A ground-state mean from energy bounds: a compass model in a field on an open chain of five sites

Each site has a spin ½ with Pauli matrices X, Y, Z, and a string is a product of these. Enclose ⟨O⟩ in any ground state, for
  (a) H = −X₁X₂ − Z₂Z₃ − X₃X₄ − Z₄Z₅ − X₁ − X₂ − X₃ − X₄ − X₅
    O = X₁X₂ + X₃X₄
  (b) H = −Z₁Z₂ − 3X₂X₃ − 3Z₃Z₄ − X₄X₅ − Y₁ − Y₂ − Y₃ − Y₄ − Y₅
    O = Y₁
  (c) H = 2X₁X₂ + 2Z₂Z₃ − Y₃Y₄ − X₄X₅ − 2Y₁ − Y₂ − Y₃ − Y₄ − Y₅
    O = −X₁X₂ + X₄X₅

Bounds are rounded outwards (lower ones down, upper ones up). Percentages come from the rounded numbers as printed.

(a) For an upper bound, take these blocks side by side (unnormalized, with Z = 1 on ↑):
  4|↑↑↑⟩ + 3|↑↑↓⟩ + 3|↑↓↑⟩ + 4|↑↓↓⟩ + 4|↓↑↑⟩ + 3|↓↑↓⟩ + 3|↓↓↑⟩ + 4|↓↓↓⟩ on sites 1, 2 and 3, with ⟨X₁⟩ = 1, ⟨X₂⟩ = ⟨X₃⟩ = ⟨X₁X₂⟩ = 24/25, ⟨Z₂Z₃⟩ = 7/25
  4|↑↑⟩ + 3|↑↓⟩ + 3|↓↑⟩ + 4|↓↓⟩ on sites 4 and 5, with ⟨X₄⟩ = ⟨X₅⟩ = 24/25, ⟨Z₄Z₅⟩ = 7/25
A term's mean is the product of its parts' means in the blocks. This gives ⟨H⟩ = −24/25 − 7/25 − (24/25)·(24/25) − 7/25 − 1 − 24/25 − 24/25 − 24/25 − 24/25 = −7.2816.

If K = H + λO has ⟨K⟩ ≥ L in every state, then in a ground state λ⟨O⟩ is at least L minus the trial energy.

For λ = 1, K = −Z₂Z₃ − Z₄Z₅ − X₁ − X₂ − X₃ − X₄ − X₅. On any set of mutually anticommuting strings P, Σ⟨P⟩² ≤ 1, because the operator Σ⟨P⟩P has the mean Σ⟨P⟩² and squares to that same number. These inequalities can be added with weights. The weighted sets
  1 × {X₁}
  1 × {Z₂Z₃, X₂}
  1 × {Z₂Z₃, X₃}
  1 × {Z₄Z₅, X₄}
  1 × {Z₄Z₅, X₅}
add up to 2⟨Z₂Z₃⟩² + 2⟨Z₄Z₅⟩² + ⟨X₁⟩² + ⟨X₂⟩² + ⟨X₃⟩² + ⟨X₄⟩² + ⟨X₅⟩² ≤ 5. By Cauchy–Schwarz, with each squared coupling divided by its coefficient in that sum,
  ⟨K⟩² ≤ 5·(1/2 + 1/2 + 1 + 1 + 1 + 1 + 1) = 30,
so ⟨O⟩ ≥ (−√30 + 7.2816) ≥ 1.804.

For λ = −2, K = −3X₁X₂ − Z₂Z₃ − 3X₃X₄ − Z₄Z₅ − X₁ − X₂ − X₃ − X₄ − X₅. The weighted sets
  1 × {X₁}
  3 × {X₁X₂, Z₂Z₃}
  1 × {Z₂Z₃, X₂}
  1 × {Z₂Z₃, X₃}
  3 × {X₃X₄, Z₄Z₅}
  1 × {Z₄Z₅, X₄}
  1 × {Z₄Z₅, X₅}
add up to 3⟨X₁X₂⟩² + 5⟨Z₂Z₃⟩² + 3⟨X₃X₄⟩² + 5⟨Z₄Z₅⟩² + ⟨X₁⟩² + ⟨X₂⟩² + ⟨X₃⟩² + ⟨X₄⟩² + ⟨X₅⟩² ≤ 11. By Cauchy–Schwarz,
  ⟨K⟩² ≤ 11·(9/3 + 1/5 + 9/3 + 1/5 + 1 + 1 + 1 + 1 + 1) = 627/5,
so ⟨O⟩ ≤ (√(627/5) − 7.2816)/2 ≤ 1.959.

Hence 1.804 ≤ ⟨O⟩ ≤ 1.959, which is 3.9% of [−2, 2]. Numerically (uncertified) ⟨O⟩ ≈ 1.888.

(b) For an upper bound, start from the state with Y₁ = Y₂ = Y₃ = Y₄ = Y₅ = 1. With c = cos θ and s = sin θ, U = exp(iθG/2) has U†PU = cP + i·sPG if P anticommutes with G. Apply U in turn for
  G = X₃Z₄, c₁ = 3/5, s₁ = −4/5
  G = Z₂X₃, c₂ = 4/5, s₂ = 3/5
  G = Z₁X₂, c₃ = 12/13, s₃ = −5/13
  G = X₄Z₅, c₄ = 24/25, s₄ = 7/25
Only products of the fixed strings have nonzero means in the starting state, so ⟨Z₁Z₂⟩ = −c₂s₃ = 4/13, ⟨X₂X₃⟩ = s₂ = 3/5, ⟨Z₃Z₄⟩ = −s₁c₂c₄ = 384/625, ⟨X₄X₅⟩ = s₄ = 7/25, ⟨Y₁⟩ = c₃ = 12/13, ⟨Y₂⟩ = c₂c₃ = 48/65, ⟨Y₃⟩ = c₁c₂ = 12/25, ⟨Y₄⟩ = c₁c₄ = 72/125, ⟨Y₅⟩ = c₄ = 24/25. This gives ⟨H⟩ = −4/13 − 3·(3/5) − 3·(384/625) − 7/25 − 12/13 − 48/65 − 12/25 − 72/125 − 24/25 ≤ −7.9084.

For λ = 1, K = −Z₁Z₂ − 3X₂X₃ − 3Z₃Z₄ − X₄X₅ − Y₂ − Y₃ − Y₄ − Y₅. The weighted sets
  5 × {Z₁Z₂, X₂X₃, Y₂}
  8 × {X₂X₃, Z₃Z₄, Y₃}
  4 × {Z₃Z₄, X₄X₅, Y₄}
  3 × {X₄X₅, Y₅}
add up to 5⟨Z₁Z₂⟩² + 13⟨X₂X₃⟩² + 12⟨Z₃Z₄⟩² + 7⟨X₄X₅⟩² + 5⟨Y₂⟩² + 8⟨Y₃⟩² + 4⟨Y₄⟩² + 3⟨Y₅⟩² ≤ 20. By Cauchy–Schwarz,
  ⟨K⟩² ≤ 20·(1/5 + 9/13 + 9/12 + 1/7 + 1/5 + 1/8 + 1/4 + 1/3) = 29413/546,
so ⟨O⟩ ≥ (−√(29413/546) + 7.9084) ≥ 0.568.

From above we keep the trivial ⟨O⟩ ≤ 1.

Hence 0.568 ≤ ⟨O⟩ ≤ 1.000, which is 22% of [−1, 1]. Numerically ⟨O⟩ ≈ 0.932.

(c) For an upper bound, take these blocks side by side:
  2|↑↑↑⟩ + 3i|↑↑↓⟩ + 2i|↑↓↑⟩ − |↑↓↓⟩ + i|↓↑↑⟩ − 2|↓↑↓⟩ − 3|↓↓↑⟩ − 2i|↓↓↓⟩ on sites 1, 2 and 3, with ⟨Y₁⟩ = ⟨Y₃⟩ = 8/9, ⟨Y₂⟩ = 7/9, ⟨X₁X₂⟩ = ⟨Z₂Z₃⟩ = −4/9
  −2i|↑↑⟩ + 3|↑↓⟩ + 3|↓↑⟩ + 2i|↓↓⟩ on sites 4 and 5, with ⟨Y₄⟩ = ⟨Y₅⟩ = 12/13, ⟨X₄X₅⟩ = 5/13
This gives ⟨H⟩ = 2·(−4/9) + 2·(−4/9) − (8/9)·(12/13) − 5/13 − 2·(8/9) − 7/9 − 8/9 − 12/13 − 12/13 = −968/117 ≤ −8.2735.

For λ = 1/2, K = (3/2)X₁X₂ + 2Z₂Z₃ − Y₃Y₄ − (1/2)X₄X₅ − 2Y₁ − Y₂ − Y₃ − Y₄ − Y₅. The weighted sets
  6 × {X₁X₂, Y₁}
  4 × {X₁X₂, Z₂Z₃, Y₂}
  3 × {Z₂Z₃, Y₃}
  3 × {Z₂Z₃, Y₃Y₄}
  3 × {X₄X₅, Y₄}
  3 × {X₄X₅, Y₅}
add up to 10⟨X₁X₂⟩² + 10⟨Z₂Z₃⟩² + 3⟨Y₃Y₄⟩² + 6⟨X₄X₅⟩² + 6⟨Y₁⟩² + 4⟨Y₂⟩² + 3⟨Y₃⟩² + 3⟨Y₄⟩² + 3⟨Y₅⟩² ≤ 22. By Cauchy–Schwarz,
  ⟨K⟩² ≤ 22·((9/4)/10 + 4/10 + 1/3 + (1/4)/6 + 4/6 + 1/4 + 1/3 + 1/3 + 1/3) = 385/6,
so ⟨O⟩ ≥ (−√(385/6) + 8.2735)/(1/2) ≥ 0.526.

For λ = −3/2, K = (7/2)X₁X₂ + 2Z₂Z₃ − Y₃Y₄ − (5/2)X₄X₅ − 2Y₁ − Y₂ − Y₃ − Y₄ − Y₅. The weighted sets
  2 × {X₁X₂, Y₁}
  2 × {X₁X₂, Z₂Z₃, Y₂}
  1 × {Z₂Z₃, Y₃}
  1 × {Y₃Y₄, X₄X₅}
  1 × {X₄X₅, Y₄}
  1 × {X₄X₅, Y₅}
add up to 4⟨X₁X₂⟩² + 3⟨Z₂Z₃⟩² + ⟨Y₃Y₄⟩² + 3⟨X₄X₅⟩² + 2⟨Y₁⟩² + 2⟨Y₂⟩² + ⟨Y₃⟩² + ⟨Y₄⟩² + ⟨Y₅⟩² ≤ 8. By Cauchy–Schwarz,
  ⟨K⟩² ≤ 8·((49/4)/4 + 4/3 + 1 + (25/4)/3 + 4/2 + 1/2 + 1 + 1 + 1) = 623/6,
so ⟨O⟩ ≤ (√(623/6) − 8.2735)/(3/2) ≤ 1.278.

Hence 0.526 ≤ ⟨O⟩ ≤ 1.278, which is 19% of [−2, 2]. Numerically ⟨O⟩ ≈ 0.818.